Ising three-leg ladder, with J₁, J₂, J₃, J₄, J₅, J₆ and h

Each cell of an infinite three-leg ladder has spins a, b and c, each ±1. A prime marks a spin of the previous cell. The energy is the sum over cells of w = J₁(ab + bc) + J₂(aa′ + cc′) + J₃bb′ + J₄(ba′ + cb′) + J₅ac + J₆(aba′b′ + bcb′c′) − h(a + b + c). Bound the least energy per cell, E₀, over all sequences, for (J₁, J₂, J₃, J₄, J₅, J₆, h) = (−3, −2, −1, −4, 3, 4, 3), (4, 4, 3, 1, 1, −2, 3) and (−6, 7, 1, 8, 4, 2, 14).

A sequence is a walk v → v′ on 8 states, the last cell, and w(x) is the cost of appending x. For any function u, u(v′) − u(v) telescopes, so E₀ ≥ min [w + u(v′) − u(v)] over all steps. Any cycle's mean cost is an upper bound, and the best u reaches the minimum mean cycle.

For (−3, −2, −1, −4, 3, 4, 3), no step is cheaper than appending ++− to +−−, so E₀ ≥ −4 + 1 − 8 − 3 − 8 − 3 = −25. Howard's policy iteration chooses one step p from each state, at first the cheapest. It keeps the best cycle, reroutes the states that miss it, and solves u(v) = w − (cycle mean) + u(v′) along p. The next round takes the steps of least w + u(v′). The table gives each round's p, after rerouting, and its u.

v | w(+++) | w(++−) | w(+−+) | w(+−−) | w(−++) | w(−+−) | w(−−+) | w(−−−) | p₁ | u₁ | p₂ | u₂
+++ | −17 | −7 | −5 | 9 | −15 | 7 | 1 | 27 | +++ | 0 | −++ | 4
++− | −21 | −3 | 7 | −3 | −19 | 11 | 13 | 15 | +++ | −4 | −++ | 0
+−+ | −23 | −13 | 17 | −1 | −5 | 17 | 7 | 1 | +++ | −6 | +++ | 0
+−− | −11 | −25 | 13 | 3 | 7 | 5 | 3 | 5 | ++− | −12 | ++− | −6
−++ | −13 | −3 | −1 | 13 | −3 | 19 | −19 | 7 | −−+ | −10 | −−+ | 0
−+− | −17 | 1 | 11 | 1 | −7 | 23 | −7 | −5 | +++ | 0 | +++ | 6
−−+ | −3 | 7 | 5 | −13 | −9 | 13 | 3 | −3 | +−− | −8 | +−− | 0
−−− | 9 | −5 | 1 | −9 | 3 | 1 | −1 | 1 | +−− | −4 | +−− | 4

Gaps are relative to the full range of the energy per cell, from the minimum to the maximum mean cycle, 42.
Round 1: repeating (+++) gives E₀ ≤ −17. A worst step, +++ → −++, gives E₀ ≥ −15 − 10 = −25, a gap of 19%.
Round 2: repeating (−++ −−+ +−− ++−) gives E₀ ≤ −19. Take u = u₂. Then no excess Δ = w + u(v′) − u(v) + 19 is negative:

v | u | Δ(+++) | Δ(++−) | Δ(+−+) | Δ(+−−) | Δ(−++) | Δ(−+−) | Δ(−−+) | Δ(−−−)
+++ | 4 | 2 | 8 | 10 | 18 | 0 | 28 | 16 | 46
++− | 0 | 2 | 16 | 26 | 10 | 0 | 36 | 32 | 38
+−+ | 0 | 0 | 6 | 36 | 12 | 14 | 42 | 26 | 24
+−− | −6 | 18 | 0 | 38 | 22 | 32 | 36 | 28 | 34
−++ | 0 | 10 | 16 | 18 | 26 | 16 | 44 | 0 | 30
−+− | 6 | 0 | 14 | 24 | 8 | 6 | 42 | 6 | 12
−−+ | 0 | 20 | 26 | 24 | 0 | 10 | 38 | 22 | 20
−−− | 4 | 28 | 10 | 16 | 0 | 18 | 22 | 14 | 20

Δ vanishes along +−− → ++− → −++ → −−+ → +−−, which repeats (++− −++ −−+ +−−), so E₀ = 2J₄ − J₅ − 2J₆ = −19. No other cycle ties. A cheapest fault, …(++− −++ −−+ +−−) ++− +++ −++ −−+ +−− (++− −++ −−+ +−−)…, pays 2 on ++− → +++. Now vary h ≥ 0 alone. As E₀ is concave, certificates at the crossings and limits (not shown) prove the whole table.

a ground state | E₀ | range
(++− −++ −−+ +−−) | −19 | 0 ≤ h ≤ 11/3
(+++) | −8 − 3h | h ≥ 11/3

For (4, 4, 3, 1, 1, −2, 3), no step is cheaper than appending +−+ to −+−, so E₀ ≥ −8 − 8 − 3 + 2 + 1 − 4 − 3 = −23.

v | w(+++) | w(++−) | w(+−+) | w(+−−) | w(−++) | w(−+−) | w(−−+) | w(−−−) | p₁ | u₁ | p₂ | u₂
+++ | 9 | −1 | −1 | −3 | 1 | −5 | −1 | 1 | −+− | 12 | −+− | 12
++− | 5 | 3 | −13 | 9 | −3 | −1 | −13 | 13 | +−+ | 7 | +−+ | 7
+−+ | 9 | −5 | −5 | 5 | −7 | −17 | 3 | 17 | −+− | 0 | −+− | 0
+−− | −3 | 7 | −9 | 9 | −19 | −5 | −1 | 21 | −++ | 10 | −++ | 10
−++ | 3 | −7 | −11 | −13 | 3 | −3 | 13 | 15 | +−+ | 9 | +−+ | 9
−+− | −1 | −3 | −23 | −1 | −1 | 1 | 1 | 27 | +−+ | −3 | +−+ | −3
−−+ | −5 | −19 | −7 | 3 | 3 | −7 | 9 | 23 | ++− | 8 | ++− | 8
−−− | −17 | −7 | −11 | 7 | −9 | 5 | 5 | 27 | +++ | 15 | +−+ | 9

Gaps are relative to the full range, 47.
Round 1: repeating (−+− +−+) gives E₀ ≤ −20. The worst step, −−− → +−+, gives E₀ ≥ −11 − 15 = −26, a gap of 13%.
Round 2: repeating (−+− +−+) gives E₀ ≤ −20. Take u = u₂. Then no excess Δ = w + u(v′) − u(v) + 20 is negative:

v | u | Δ(+++) | Δ(++−) | Δ(+−+) | Δ(+−−) | Δ(−++) | Δ(−+−) | Δ(−−+) | Δ(−−−)
+++ | 12 | 29 | 14 | 7 | 15 | 18 | 0 | 15 | 18
++− | 7 | 30 | 23 | 0 | 32 | 19 | 9 | 8 | 35
+−+ | 0 | 41 | 22 | 15 | 35 | 22 | 0 | 31 | 46
+−− | 10 | 19 | 24 | 1 | 29 | 0 | 2 | 17 | 40
−++ | 9 | 26 | 11 | 0 | 8 | 23 | 5 | 32 | 35
−+− | −3 | 34 | 27 | 0 | 32 | 31 | 21 | 32 | 59
−−+ | 8 | 19 | 0 | 5 | 25 | 24 | 2 | 29 | 44
−−− | 9 | 6 | 11 | 0 | 28 | 11 | 13 | 24 | 47

Δ vanishes along −+− → +−+ → −+−, which repeats (+−+ −+−), so E₀ = 2J₄ + J₅ + 2J₆ − 2J₁ − 2J₂ − J₃ = −20. No other cycle ties. A cheapest fault, …(+−+ −+−) +−+ +−+ −+− (+−+ −+−)…, pays 15 on +−+ → +−+. Now vary J₄ alone.

a ground state | E₀ | range
(+−+ −+−) | 2J₄ − 22 | J₄ ≤ 3
(++− −−+) | −16 | 3 ≤ J₄ ≤ 5
(+++ −−−) | −6 − 2J₄ | J₄ ≥ 5

For (−6, 7, 1, 8, 4, 2, 14), no step is cheaper than appending +++ to −−−, so E₀ ≥ −12 − 14 − 1 − 16 + 4 + 4 − 42 = −77.

v | w(+++) | w(++−) | w(+−+) | w(+−−) | w(−++) | w(−+−) | w(−−+) | w(−−−) | p₁ | u₁ | p₂ | u₂ | p₃ | u₃
+++ | −15 | −17 | 11 | −7 | −1 | 13 | 9 | 7 | ++− | 0 | −−− | 0 | −−− | 0
++− | −33 | 1 | 1 | 3 | −19 | 31 | −1 | 17 | +++ | −8 | −++ | 2 | −++ | 2
+−+ | −41 | −3 | 5 | 11 | −19 | 35 | −5 | 17 | +++ | −16 | −++ | 2 | +++ | −6
+−− | −51 | 7 | −13 | 29 | −29 | 45 | −23 | 35 | +++ | −26 | −−+ | −20 | −−+ | −20
−++ | −49 | −51 | 17 | −1 | 1 | 15 | 35 | 33 | ++− | −34 | +++ | −14 | +++ | −14
−+− | −67 | −33 | 7 | 9 | −17 | 33 | 25 | 43 | +++ | −42 | +++ | −32 | +++ | −32
−−+ | −67 | −29 | 3 | 9 | −25 | 29 | 29 | 51 | +++ | −42 | +++ | −32 | +++ | −32
−−− | −77 | −19 | −15 | 27 | −35 | 39 | 11 | 69 | +++ | −52 | +++ | −42 | +++ | −42

Gaps are relative to the full range, 104.
Round 1: repeating (++− +++) gives E₀ ≤ −25. A worst step, +++ → −−−, gives E₀ ≥ 7 − 52 = −45, a gap of 19%.
Round 2: repeating (−−− +++) gives E₀ ≤ −35. The worst step, +−+ → +++, gives E₀ ≥ −41 − 2 = −43, a gap of 7.7%.
Round 3: repeating (−−− +++) gives E₀ ≤ −35. Take u = u₃. Then no excess Δ = w + u(v′) − u(v) + 35 is negative:

v | u | Δ(+++) | Δ(++−) | Δ(+−+) | Δ(+−−) | Δ(−++) | Δ(−+−) | Δ(−−+) | Δ(−−−)
+++ | 0 | 20 | 20 | 40 | 8 | 20 | 16 | 12 | 0
++− | 2 | 0 | 36 | 28 | 16 | 0 | 32 | 0 | 8
+−+ | −6 | 0 | 40 | 40 | 32 | 8 | 44 | 4 | 16
+−− | −20 | 4 | 64 | 36 | 64 | 12 | 68 | 0 | 48
−++ | −14 | 0 | 0 | 60 | 28 | 36 | 32 | 52 | 40
−+− | −32 | 0 | 36 | 68 | 56 | 36 | 68 | 60 | 68
−−+ | −32 | 0 | 40 | 64 | 56 | 28 | 64 | 64 | 76
−−− | −42 | 0 | 60 | 56 | 84 | 28 | 84 | 56 | 104

Δ vanishes along −−− → +++ → −−−, which repeats (+++ −−−), so E₀ = 2J₁ − 2J₂ − J₃ − 2J₄ + J₅ + 2J₆ = −35. The only other such cycle, (++− −++), shares no state with it, so there is no residual entropy. Now vary h ≥ 0 alone.

a ground state | E₀ | range
(+++ −−−) | −35 | 0 ≤ h ≤ 14
(++− −++) | −21 − h | 14 ≤ h ≤ 24
(+++) | 27 − 3h | h ≥ 24